Local-energy lower bounds in the M = 0⁺ sector of charges −1, −1, +4 with masses 6, 1, 3 in a plane

Particles 1, 2 and 3 have charges −1, −1, +4 and masses 6, 1, 3, and move in a continuous plane, with 1/r potentials. With ħ = 1,
H = p₁²/12 + p₂²/2 + p₃²/6 − 4/r₁ − 4/r₂ + 1/r₁₂,
where r₁ and r₂ are measured from particle 3 and p₃ = −p₁ − p₂.
The M = 0⁺ sector has angular momentum 0 and even parity under reflection. Its continuum starts at E∞ = −64, the 1s energy of the pair (1, 3), whose reduced mass is 2. Bound the bottom E₁ of its spectrum from below without knowing any higher level, with gaps relative to the binding energy B = E∞ − E₁.

Bounds and the final range are rounded outwards (lower ends down, upper ends up). Gaps come from the printed numbers.

Barta's inequality. Take φ = exp(−S), which needn't be normalizable. Writing ψ = φf gives ⟨H⟩ = ∫ |φ|² Σᵢ|∇ᵢf|²/(2mᵢ) + ⟨Hφ/φ⟩, so E₁ is at least the infimum of the local energy Hφ/φ = V + Σᵢ(ΔᵢS − |∇ᵢS|²)/(2mᵢ). The poles of the potential V cancel if S's slope in each distance is exactly that pair's reduced mass times its attraction, divided by ½ (in a plane), here 2 × 4/0.5, 0.75 × 4/0.5 and −(6/7) × 1/0.5. That gives S₀ = 16r₁ + 6r₂ − (12/7)r₁₂ and, with θᵢ the angle at particle i,
Hφ/φ = −628/7 + (32/7) cos θ₁ + (72/7) cos θ₂ − 32 cos θ₃.
This is least on a straight line, since a stationary triangle would need all three cosines' coefficients to share a strict sign. With particle 1, 2 or 3 in the middle it is −116, −892/7 or −300/7, so E₁ ≥ −892/7. Dropping the repulsion and p₃² gives −224, which is worse. From above, 126 Hylleraas terms give E₁ ≤ −80.103, which sets the scale B ≈ 16.10.

Cubic corrections. Take S = S₀ + P/(ℓ² + r₁² + r₂²) with ℓ = 0.2, where the cubic P leaves those slopes unchanged wherever two particles meet. Hφ/φ is concave in P, so the best P solves a convex problem. Its terms were dropped one at a time, always the one least missed on a sample of triangles. The table admits them in the reverse order, and gives the best bound so far:
term added | E₁ ≥ | gap/B
r₁₂² | −892/7 | 2.9
r₁³ | −126.6 | 2.9
r₂³ | −108.7 | 1.8
r₂(r₁² − r₁₂²) | −102.9 | 1.4
[r₁r₂(r₁ + r₂ − r₁₂) + r₁₂(r₁² + r₂²)/2] | −101 | 1.3
r₁(r₂² − r₁₂²) | −100.8 | 1.3
r₁₂³ | −97.5 | 1.1
r₁² | −96 | 0.99
r₁₂(r₁² − r₂²) | −95.9 | 0.98
r₂² | −95.7 | 0.97
With all the terms, ℓ = 0.04 gives −105.7, ℓ = 0.08 gives −100.6 and ℓ = 0.4 gives −96.5.

Certificates. Clearing denominators turns Hφ/φ − E into a polynomial of degree 11, and its Bernstein coefficients are checked to be nonnegative on boxes of size and shape that cover all triangles, however large. With P's coefficients rounded, which can cost a little,
P = 0.67r₁₂² − 4.7r₁³ − 3.5r₂³ proves E₁ ≥ −108.7;
P = 0.72r₁₂² − 3r₁³ − 1.8r₂³ − 1.2r₂(r₁² − r₁₂²) proves E₁ ≥ −103;
P = 0.3r₁² + 0.65r₁₂² − 5.1r₁³ − 3.4r₂³ − 1.6r₁₂³ − 1.9r₁(r₂² − r₁₂²) − 2.9r₂(r₁² − r₁₂²) + 3.1[r₁r₂(r₁ + r₂ − r₁₂) + r₁₂(r₁² + r₂²)/2] proves E₁ ≥ −96.5. On a few triangles, the local energy of S₀ compares as follows with that for the last P, whose three parts use the unrounded slopes:
r₁, r₂, r₁₂ | Hφ/φ for S₀ | S's three slopes | V | terms linear in S | quadratic term | Hφ/φ
0.07, 0.14, 0.14 | −88 | 15.6, 3.81, 2.11 | −78.571 | 72.140 | −86.584 | −93.015
0.07, 0.14, 0.21 | −43 | 15.5, 3.86, 2.86 | −81 | 61 | −73 | −93
0.07, 0.35, 0.28 | −116 | 16.2, 1.59, 2.78 | −65 | 66 | −77 | −76
0.14, 0.07, 0.07 | −127 | 13.4, 5.73, 0.468 | −71 | 86 | −91 | −76
0.14, 0.7, 0.7 | −82 | 16.1, 1.46, 2.40 | −33 | 31 | −74 | −76
0.28, 0.35, 0.07 | −116 | 14.2, 4.11, −0.504 | −11.4 | 18.9 | −80.2 | −72.7
0.35, 0.14, 0.28 | −110 | 10.2, 6.44, 1.89 | −36.429 | 41.570 | −69.136 | −63.995
0.42, 0.56, 0.7 | −79 | 12.8, 3.42, 2.02 | −15 | 6 | −59 | −68

What holds the cubic bound down at ℓ = 0.2. The dual optimum (uncertified) is a distribution over the triangles where Hφ/φ is least. Each row merges nearby triangles and shows the heaviest:
weight | r₁, r₂, r₁₂
39% | 0.086, 0.158, 0.215
24% | 0.003, 0.109, 0.106 (flat)
14% | infinitely large, as 1.00 : 0.82 : 0.18 (flat)
10% | 0.0811, ≈ 0, 0.0811 (flat)
9% | 0.0516, 0.0516, ≈ 0 (flat)
2% | infinitely large, as 1.00 : 1.00 : ≈ 0 (flat)
2% | all others

Higher degrees. Take S = S₀ + P/(ℓ² + r₁² + r₂²)ⁿ, with P of degree 2n + 1 and ℓ from a coarse scan:
n | coefficients | ℓ | E₁ ≥ | gap/B | seconds
1 | 10 | 0.2 | −95.7 | 0.97 | 0.9
2 | 40 | 0.1 | −82.65 | 0.16 | 4
3 | 98 | 0.08 | −80.615 | 0.032 | 40
So −80.615 ≤ E₁ ≤ −80.103. The binding energy lies between 16.103 and 16.615.